Where the heavier nuclei go in HeH₅⁶⁺ as a piece of the simple cubic lattice

Sites 1–6 are fixed at (0,0,0), (1,0,0), (1,0,1), (2,0,1), (2,1,1) and (3,1,1), in units of 0.7. Arrangement I has He on 1; II has He on 2; III has He on 3. The other sites hold protons. An electron in ℝ³ has H = −½Δ − Σ Zᵢ/rᵢ in atomic units, Zᵢ being the 6 charges and rᵢ its distances to them. How do I, II and III rank by the ground energy E, and by E + U with the nuclear repulsion U?

Bounds are rounded outwards (lower ones down, upper ones up). Differences and the percentage come from the printed bounds.

First, each one's point group, its repulsion, and the upper bound from an atomic orbital exp(−Zᵢrᵢ) on the best site:
I (C₁): U = 6/0.7 + 5/√0.98 + 1/√1.47 + 3/√2.45 + 3/√2.94 + 2/√5.39 is in [18.9747, 18.9748]. Site 1 feels the potential 1/0.7 + 1/0.990 + 1/1.57 + 1/1.71 + 1/2.32 ≈ 4.09, and gives E ≤ −5.81.
II (C₁): U = 7/0.7 + 5/√0.98 + 2/√1.47 + 2/√2.45 + 3/√2.94 + 1/√5.39 is in [20.1584, 20.1585]. Site 2 feels the potential 2/0.7 + 1/0.990 + 1/1.21 + 1/1.71 ≈ 5.28, and gives E ≤ −6.77.
III (C₁): U = 7/0.7 + 6/√0.98 + 1/√1.47 + 3/√2.45 + 2/√2.94 + 1/√5.39 is in [20.3994, 20.3995]. Site 3 feels the potential 2/0.7 + 2/0.990 + 1/1.57 ≈ 5.51, and gives E ≤ −6.97.

By Lieb's monotonicity theorem, E can't fall if none of the 15 distances shrinks. No matching of equal nuclei does that for any two of I, II and III.

Write E = −k²/2. Relative to −½Δ + k²/2, each k/rᵢ has the eigenvalue 1/n on the nth shell of Sturmians (hydrogen orbitals with exponent k) about its site. Raising these to 1/(N+1) past shell N can only strengthen the attraction, and dropping them only weaken it, so finite matrices enclose E (Birman–Schwinger). The table has these enclosures, and how many of the 3 pairs they order.
N | I | II | III | by E | by E+U | time
2 | [−7.63, −5.24] | [−8.05, −5.76] | [−8.15, −5.91] | 0 | 0 | 40 ms
4 | [−6.91, −6.59] | [−7.46, −7.14] | [−7.62, −7.33] | 2 | 2 | 0.1 s
6 | [−6.848, −6.771] | [−7.401, −7.323] | [−7.569, −7.500] | 3 | 2 | 0.4 s
8 | [−6.834, −6.803] | [−7.388, −7.355] | [−7.557, −7.528] | 3 | 3 | 2.0 s

With the best bounds above, the differences in E are II − III in [0.140, 0.202] and I − II in [0.521, 0.585]. So III < II < I. The widest enclosure is 4.8% of the least difference between III and I, 0.694. The differences in E + U are II − I in [0.598, 0.663] and III − II in [0.038, 0.102]. So I < II < III.